Free energy of the spin-1 Ising antiferromagnet in a field on the square lattice

The infinite square lattice has a site at each integer (x,y). Bonds join sites that differ by (1,0) or (0,1). Each site has a spin σ = +1, 0 or −1. The Boltzmann weight has a factor (3/5)^(σᵢσⱼ) for each bond and 2^σᵢ for each site. Z sums these weights on a box of N sites with free boundaries. Bound p = lim (ln Z)/N, which is −βf per site.

Bounds are rounded outwards (lower ones down, upper ones up). Gaps and percentages come from the printed numbers.

Label sublattices by x + y mod 2, and give the states +, 0, − independent probabilities (39/46, 3/23, 1/46) on sublattice 0; (1/11, 8/33, 2/3) on sublattice 1. By Gibbs–Bogoliubov, p is at least any state's entropy plus its mean log weight, here 0.66035 − 0.95125 ln(3/5) + 0.12516 ln 2, so p ≥ 1.2330.

Order the sites by y, then x, and write the weight as a product of one factor W per site, which depends on that site and on a few earlier ones, its shield. Summing over the last site turns its W into a number R(shield), and so on backwards, so each site multiplies Z by between min R and max R. Moving a positive factor from some sites in one W to their translates in another leaves p unchanged, and can make R more even. Site 0 is the origin, and its shield is the first k of 1, 2, … = (−1,0), (0,−1), (1,−1), (2,−1), (3,−1), (−2,0), (4,−1), (−3,0).

With nothing moved, only the sites that interact with site 0 matter.
W = (3/5)^(σ₀σ₁ + σ₀σ₂) · 2^σ₀, so R(++) = 18/25 + 1 + 25/18 = 1399/450, R(+0) = R(0+) = 6/5 + 1 + 5/6 = 91/30, R(+−) = R(00) = R(−+) = 2 + 1 + 1/2 = 7/2, R(0−) = R(−0) = 10/3 + 1 + 3/10 = 139/30, R(−−) = 50/9 + 1 + 9/50 = 3031/450.
Hence 91/30 ≤ e^p ≤ 3031/450, and 1.109 ≤ p ≤ 1.908.

At k = 2, move factors from 1 to 0 and 2 to 0.
W = (3/5)^(σ₀σ₁ + σ₀σ₂) · 2^σ₀ · (7/8)^(2σ₀ − σ₁ − σ₂), so R(++) = 0.7200 + 1.3061 + 2.3694 ≈ 4.396, R(+0) = R(0+) = 1.050 + 1.143 + 1.244 = 3.437, R(+−) = R(00) = R(−+) = 1.531 + 1 + 0.653 = 3.184, R(0−) = R(−0) = 2.233 + 0.875 + 0.343 = 3.451, R(−−) = 3.2566 + 0.7656 + 0.1800 ≈ 4.202.
Hence, rounding outwards, 3.184 ≤ e^p ≤ 4.396, and 1.158 ≤ p ≤ 1.481.

At k = 3, move factors from 1 to 0; 2 to 0 and 1,2 to 0,3.
W = (3/5)^(σ₀σ₁ + σ₀σ₂) · 2^σ₀ · (14/13)^(2σ₀² − σ₁² − σ₂²) · (9/8)^(σ₀σ₃ − σ₁σ₂) · (7/8)^(2σ₀ − σ₁ − σ₂). The 27 sums run from R(+−−) = 1.531 + 0.970 + 0.827 = 3.328 to R(−−+) = 3.257 + 0.587 + 0.142 = 3.986.
Hence, rounding outwards, 3.327 ≤ e^p ≤ 3.986, and 1.202 ≤ p ≤ 1.383.

Next, arbitrary moved factors are optimized for each side separately, the lower one by a local search. The upper bound is then the Markov entropy decomposition, which replaces the entropy per site by that of a site given its shield. Gaps are relative to Δ = p − 1.0986, the gain over uniformly random states, which is 0.198 at the midpoint of the best bounds.
k | shield states | p ≥ | p ≤ | gap/Δ | time
2 | 9 | 1.186 | 1.391 | 104% | 0.05 s
3 | 27 | 1.251 | 1.328 | 39% | 0.05 s
4 | 81 | 1.276 | 1.313 | 19% | 0.1 s
5 | 243 | 1.281 | 1.311 | 15% | 0.2 s
6 | 729 | 1.288 | 1.304 | 8.1% | 0.3 s
7 | 2,187 | 1.290 | 1.303 | 6.6% | 1 s
8 | 6,561 | 1.2926 | 1.3001 | 3.8% | 21 s

Adding (1,−1) at k = 3 divides the gap by 2.7, while adding (3,−1) at k = 5 removes 19% of it. The table's lower bounds first beat the product state's at k = 3. The Bethe approximation, 1.2801, lies 6.3% of Δ below the best lower bound. At k = 5, the upper bound is 1.908 with nothing moved, 1.391 with one-site factors, 1.314 with pairs and 1.311 with triples, as with all factors.

The local distribution that attains the k = 8 upper bound has, uncertified, ⟨σᵢσⱼ⟩ = −0.322 and ⟨σᵢ⟩ = 0.147, against −0.476 and 0.125 in the product state. With the weight 2^(σᵢ) changed to w^(σᵢ), the bounds on p are these.
w | product state ≥ | k = 5 ≥ | k = 5 ≤
5/4 | 1.195 | 1.231 | 1.267
3/2 | 1.204 | 1.244 | 1.279
5/3 | 1.213 | 1.255 | 1.288
2 | 1.233 | 1.281 | 1.311
5/2 | 1.266 | 1.323 | 1.348
3 | 1.303 | 1.366 | 1.388
5 | 1.461 | 1.532 | 1.543